Bounds on the magnetization of the two-orbital Hubbard model on the cross-linked ladder at n = 2

Spin-½ electrons move on an infinite one-dimensional lattice with sites A and B in each cell. Each site i also has a second orbital, labelled i′. Each cell's bonds, with the far end's cell offset in brackets, are of three types:
  α (legs): A–A(1), B–B(1), with t = 1, t′ = 0.5
  β (rungs): A–B, with t = 1, t′ = 0.5
  γ (diagonals): A–B(1), B–A(1), with t = −0.5, t′ = −0.25
Each site has five bonds.

  H = Σ_bonds [−t T_ij − t′ T_i′j′] + Σ_sites [U d_i + U₂ d_i′ + ε′ n_i′ + U′ n_i n_i′],

with T_ij = Σ_σ (c†_iσ c_jσ + h.c.), n_i = n_i↑ + n_i↓ and d_i = n_i↑ n_i↓. Here U = 2, U₂ = 2, ε′ = 1 and U′ = 2. There are n = 2 electrons per site, or 4 per cell. Let m be twice the total Sᶻ per site, and e(m) the lowest energy per site at that m. How large can m be in a ground state, with and without a field term −b m?

Bounds are rounded outwards (lower ones down, upper ones up), the lines' intercepts down and trial values Φ up. Percentages come from the printed numbers, and the percentage of saturation is rounded up.

Lower bounds come from Anderson's argument. In a symmetry-averaged state equivalent terms have equal means, so one cell of H − μ Σ (n_i + n_i′) − 2bSᶻ has the same mean as any cluster operator h with the same total coefficient for each type of term. That mean is at least the lowest level of h over all particle numbers. All sites are equivalent. The coefficients are optimized on the sites A0 B0 A1, and then on A0 B0 A1 B1, in 5 s a point. Sites are named by position, so B1 is site B of cell 1. Upper bounds are from matrix-product states of bond dimension up to 56. The gap between the two is given relative to the energy 0.748 that the lowest trial state gains over uncorrelated sites, filled at random so as to minimize just the on-site terms. These have energy 2.000.

At m = 1/2, with sites numbered from 1 as listed, the coefficients on three sites, at μ = 3.19 and b = 0.05, round to
  h = −2 T_13 − T_1′3′ − T_12 − 0.5 T_1′2′ + T_23 + 0.5 T_2′3′ + 1.67 d_1 + 0.66 d_2 + 1.67 d_3 + 2 d_1′ + 0.01 d_2′ + 1.99 d_3′ + 1.66 n_1 n_1′ + 0.68 n_2 n_2′ + 1.66 n_3 n_3′ − 1.91 n_1′ − 0.56 n_2′ − 1.91 n_3′ − 2.91 n_1 − 0.55 n_2 − 2.92 n_3 − 0.07 Sᶻ_1 − 0.07 Sᶻ_2 − 0.06 Sᶻ_3 − 0.15 Sᶻ_1′ + 0.1 Sᶻ_2′ − 0.15 Sᶻ_3′.
With 0, 1, 2, … electrons the lowest levels are about 0.00, −4.95, −9.09, −10.82, −12.17, −12.997, −13.004, −12.996, −12.57, −9.88, −6.38, −2.25, 2.48. The proved minimum gives e ≥ [−13.0037 + 3.19 × 4 + 0.05]/2 ≥ −0.097. A separate certificate, not shown, has less rounded coefficients, and its own minimum over all particle numbers gives −0.095.

At m = 5/3, the coefficients on three sites, at μ = 3.56 and b = 2.51, round to
  h = −2 T_13 − T_1′3′ − T_12 − 0.5 T_1′2′ + T_23 + 0.5 T_2′3′ + 1.94 d_1 + 0.12 d_2 + 1.94 d_3 + 1.33 d_1′ + 1.34 d_2′ + 1.33 d_3′ + 1.22 n_1 n_1′ + 1.56 n_2 n_2′ + 1.22 n_3 n_3′ − 1.7 n_1′ − 1.71 n_2′ − 1.71 n_3′ − 2.49 n_1 − 2.15 n_2 − 2.48 n_3 − 4 Sᶻ_1 − 2.03 Sᶻ_2 − 4.01 Sᶻ_3 − 3.34 Sᶻ_1′ − 3.35 Sᶻ_2′ − 3.35 Sᶻ_3′.
The levels are about 0.00, −6.49, −10.77, −14.37, −17.19, −18.268, −18.288, −18.267, −17.50, −15.37, −11.82, −6.85, −0.48. The proved minimum gives e ≥ [−18.2879 + 3.56 × 4 + 2.51 × 10/3]/2 ≥ 2.159. A separate certificate with less rounded coefficients gives 2.162.

The table's other lower bounds, including all those on 4 sites, come from separate certificates that are not shown. Unless stated otherwise, what follows uses the better lower bound in each row. Full polarization is m = 2. Each certificate holds at every m, as a line of slope b below e(m).
m | lower bound, 3 sites | lower bound, 4 sites | upper bound | gap | the better bound's line
0 | −0.098 | 0.552 | 1.252 | 94% | 0.552
1/2 | −0.095 | 0.552 | 1.261 | 95% | 0.307 + 0.49m
1 | 0.568 | 0.797 | 1.510 | 95% | −0.06 + 0.857m
4/3 | 1.324 | 1.494 | 1.850 | 48% | −1.293 + 2.09m
3/2 | 1.743 | 1.842 | 2.088 | 33% | −1.298 + 2.093m
5/3 | 2.162 | 2.228 | 2.359 | 18% | −1.631 + 2.315m
The fully polarized state is a single product state, with e(2) = 3 exactly.

Without a field, no line may lie above a trial energy at the ground state's m. Here the state with m = 0 reaches 1.252, so m ≤ (1.252 + 1.293)/2.09 ≤ 1.22. That is 61% of saturation at most. By convexity and spin reversal e(0) is the minimum, so full polarization costs at least 3.000 − 1.252 = 1.748 and at most 3.000 − 0.552 = 2.448 per site. To beat the state with m = 5/3, saturation needs b ≥ (3.000 − 2.359)/(1/3) ≥ 1.923.

In a field, m minimizes e − bm. A line a + sm and a trial value Φ of e − bm then require a + (s − b)m ≤ Φ.
  At b = 0.5 the state with m = 1 reaches 1.010, so m ≤ (1.010 + 1.293)/(2.09 − 0.5) ≤ 1.45.
  At b = 0.9 the state with m = 1 reaches 0.610, so m ≤ (0.610 + 1.631)/(2.315 − 0.9) ≤ 1.59.
  At b = 1.4 the state with m = 4/3 reaches −0.016, so m ≥ (−0.016 − 0.552)/(0 − 1.4) ≥ 0.40 and m ≤ (−0.016 + 1.631)/(2.315 − 1.4) ≤ 1.77.
  At b = 1.9 the state with m = 5/3 reaches −0.807, so m ≥ (−0.807 − 0.307)/(0.49 − 1.9) ≥ 0.79 and m ≤ (−0.807 + 1.631)/(2.315 − 1.9) ≤ 1.99.

Convexity also brackets the field that holds a given m between chords (lower limits under 0.01 are left out):
  m = 1/2: b ≤ (2.088 − 0.552) ≤ 1.54
  m = 1: b ≤ (3.000 − 0.797) ≤ 2.21
  m = 4/3: b ≥ (1.494 − 1.261)/(5/6) ≥ 0.27 and b ≤ (3.000 − 1.494)/(2/3) ≤ 2.26
  m = 3/2: b ≥ (1.842 − 1.510)/0.5 ≥ 0.66 and b ≤ (3.000 − 1.842)/0.5 ≤ 2.32
  m = 5/3: b ≥ (2.228 − 1.850)/(1/3) ≥ 1.13 and b ≤ (3.000 − 2.228)/(1/3) ≤ 2.32